Bound states of a network with twelve attractive vertices and one lead

The wires are FH, GJ, IL of length 1; AB, AD, CE, CF, FM, GN, HK, KN of length 2; BC, BE, DG, GI, LM of length 3. A half-infinite lead starts at H. A continuous ψ has the energy ∫ψ′² + Σαψ(vertex)², with α = −2 at H, I, J, K, L, M and N; α = −1 at A, B, D, E and G; α = 0 at C and F. Count the levels λ = −κ² below the continuum, and bound them.

Bounds on λ and κ are rounded outwards (lower ones down, upper ones up), and for the supersolution κ coth κℓ is rounded down and κ/sinh κℓ up. Percentages and factors come from the printed bounds, and are rounded up.

For given vertex values, named after the vertices, the least energy is approached with ψ linear on the wires and nearly constant on the leads:

B²/6 + 4C²/3 − D²/6 − E²/6 + 2F² + 7G²/6 − H²/2 − 2I²/3 − J² − K² − 2L²/3 − 7M²/6 − N² − AB − AD − 2BC/3 − 2BE/3 − CE − CF − 2DG/3 − 2FH − FM − 2GI/3 − 2GJ − GN − HK − 2IL − KN − 2LM/3
= −(J + G)² − (1/6)(D + 3A + 2G)² + (3/2)(A − B/3 + 2G/3)² − (1/6)(E + 2B + 3C)² + (2/3)(B + C + G/2)² + (13/6)(C − 3F/13 − 2G/13)² − (1/2)(H + 2F + K)² − (2/3)(I + G/2 + 3L/2)² − (1/2)(K − 2F + N)² + (5/6)(L + 3G/5 − 2M/5)² − (13/10)(M + 5F/13 − 2G/13)² + (79/13)(F − 2G/79 − 13N/79)² + (1892/1027)(G − 1079N/3784)² − (6163/7568)N².

With eight negative squares, there are exactly eight negative levels.

Cutting every wire at its midpoint lowers all levels, and forcing ψ = 0 at a vertex's neighbours raises the lowest. Either way, each attractive vertex is left at the centre of a star, whose κ solves one equation.

vertex | cut star | pinned star
A | κ[2 tanh(κ)] = 1, κ ≤ 0.772 | unbound: Σ1/ℓ = 1 ≥ 1
B | κ[tanh(κ) + 2 tanh(3κ/2)] = 1, κ ≤ 0.544 | unbound: Σ1/ℓ = 7/6 ≥ 1
D, E | κ[tanh(κ) + tanh(3κ/2)] = 1, κ ≤ 0.714 | κ[coth(2κ) + coth(3κ)] = 1, κ ≥ 0.323
G | κ[tanh(κ/2) + tanh(κ) + 2 tanh(3κ/2)] = 1, κ ≤ 0.504 | unbound: Σ1/ℓ = 13/6 ≥ 1
H | κ[1 + tanh(κ/2) + tanh(κ)] = 2, κ ≤ 0.926 | κ[1 + coth(κ) + coth(2κ)] = 2, κ ≥ 0.368
I, L | κ[tanh(κ/2) + tanh(3κ/2)] = 2, κ ≤ 1.304 | κ[coth(κ) + coth(3κ)] = 2, κ ≥ 0.787
J | κ[tanh(κ/2)] = 2, κ ≤ 2.4 | κ[coth(κ)] = 2, κ ≥ 1.91
K, N | κ[2 tanh(κ)] = 2, κ ≤ 1.2 | κ[2 coth(2κ)] = 2, κ ≥ 0.957
M | κ[tanh(κ) + tanh(3κ/2)] = 2, κ ≤ 1.142 | κ[coth(2κ) + coth(3κ)] = 2, κ ≥ 0.977

So −5.76 ≤ λ₁ ≤ −3.64.

For given vertex values, the least energy plus κ²∫ψ² is a quadratic form. Its matrix Q has the diagonal α + κ×(leads) + Σκ coth κℓ and the off-diagonals −κ/sinh κℓ. At κ = 1.97, (κ coth κℓ, κ/sinh κℓ) is (2.048, 0.561) for ℓ = 1; (1.971, 0.077) for ℓ = 2; (1.970, 0.011) for ℓ = 3. Rounded down and applied to (1, 1, 1, 1, 1, 1, 2, 1, 1, 24, 1, 1, 1, 1), Q gives

A: 2.942×1 − 0.077×(1 + 1) = 2.788
B: 4.911×1 − 0.077×1 − 0.011×(1 + 1) = 4.812
C: 5.912×1 − 0.011×1 − 0.077×(1 + 1) = 5.747
D: 2.941×1 − 0.077×1 − 0.011×2 = 2.842
E: 2.941×1 − 0.011×1 − 0.077×1 = 2.853
F: 5.990×1 − 0.077×(1 + 1) − 0.561×1 = 5.275
G: 6.959×2 − 0.011×(1 + 1) − 0.561×24 − 0.077×1 = 0.355
H: 3.989×1 − 0.561×1 − 0.077×1 = 3.351
I: 2.018×1 − 0.011×2 − 0.561×1 = 1.435
J: 0.048×24 − 0.561×2 = 0.03
K: 1.942×1 − 0.077×(1 + 1) = 1.788
L: 2.018×1 − 0.561×1 − 0.011×1 = 1.446
M: 1.941×1 − 0.077×1 − 0.011×1 = 1.853
N: 1.942×1 − 0.077×(2 + 1) = 1.711

Such a positive vector with no negative row (a supersolution) makes Q positive semidefinite, so λ₁ ≥ −3.8809. In general Q has one negative pivot for each level below −κ². Take the pivots from A to N.

At κ = 1.967 they are 2.94, 4.90, 5.90, 2.93, 2.93, 5.98, 6.95, 3.93, 2.01, 0.00017, 1.94, 1.86, 1.93, 1.70, and at 1.966 the negative one is J's −0.00079, so −3.8691 ≤ λ₁ ≤ −3.8651.
At κ = 1.28 they are 1.59, 2.83, 3.87, 1.55, 1.57, 4.07, 4.35, 1.92, 0.775, −0.642, 0.570, 0.0079, 0.185, 0.512, and at 1.279 the negative ones are J's −0.64 and M's −0.20, so −1.6384 ≤ λ₂ ≤ −1.6358.
At κ = 1.11 they are 1.27, 2.32, 3.38, 1.20, 1.23, 3.64, 3.74, 1.44, 0.492, −0.800, 0.232, −0.876, 0.238, 0.0034, and at 1.109 the negative ones are J's −0.80, L's −0.88 and N's −0.0013, so −1.2321 ≤ λ₃ ≤ −1.2298.
At κ = 0.99 they are 1.06, 1.95, 3.05, 0.947, 0.992, 3.34, 3.32, 1.11, 0.299, −0.915, −0.013, −2.13, 0.025, 0.183, and at 0.989 the negative ones are J's −0.92, K's −0.015, L's −2.1 and N's −0.31, so −0.9801 ≤ λ₄ ≤ −0.9781.
At κ = 0.815 they are 0.760, 1.39, 2.57, 0.547, 0.646, 2.93, 2.71, 0.632, 0.032, −1.15, −0.414, −23.6, −0.339, 0.0028, and at 0.814 the negative ones are J's −1.2, K's −0.42, L's −25, M's −0.34 and N's −0.00018, so −0.6643 ≤ λ₅ ≤ −0.6625.
At κ = 0.649 they are 0.507, 0.816, 2.14, 0.036, 0.120, 2.48, −0.339, 0.265, −0.113, 2.17, −1.42, 3.36, −0.689, −0.506, and at 0.648 the negative ones are G's −1.8, I's −0.17, J's −0.42, K's −1.0, M's −0.66 and N's −0.30, so −0.4213 ≤ λ₆ ≤ −0.4199.
At κ = 0.492 they are 0.304, 0.142, 1.45, −3.65, 0.015, 1.38, 0.638, −0.952, −0.415, −1.53, −0.404, 1.99, −0.584, 0.120, and at 0.491 the negative ones are D's −3.8, H's −3.9, I's −0.42, J's −1.6, K's −0.52, M's −0.65 and N's −0.11, so −0.24207 ≤ λ₇ ≤ −0.24108.
At κ = 0.392 they are 0.197, −0.491, 1.82, 1.05, −0.247, 2.23, 1.64, −0.386, −0.518, −1.48, −0.273, 1.42, −0.773, 0.010, and at 0.391 the negative ones are B's −0.50, E's −0.25, H's −0.39, I's −0.52, J's −1.5, K's −0.28, M's −0.78 and N's −0.0058, so −0.15367 ≤ λ₈ ≤ −0.15288.

Against those upper bounds, κ² of the deepest cut stars overstates the binding energies by at most 50%, 4.0%, 39%, 48%, a factor of 2.2, a factor of 3.2, a factor of 3.6 and a factor of 3.9, and the supersolution, with κ set just above the numerical ground state's, overstates the first by at most 0.41%.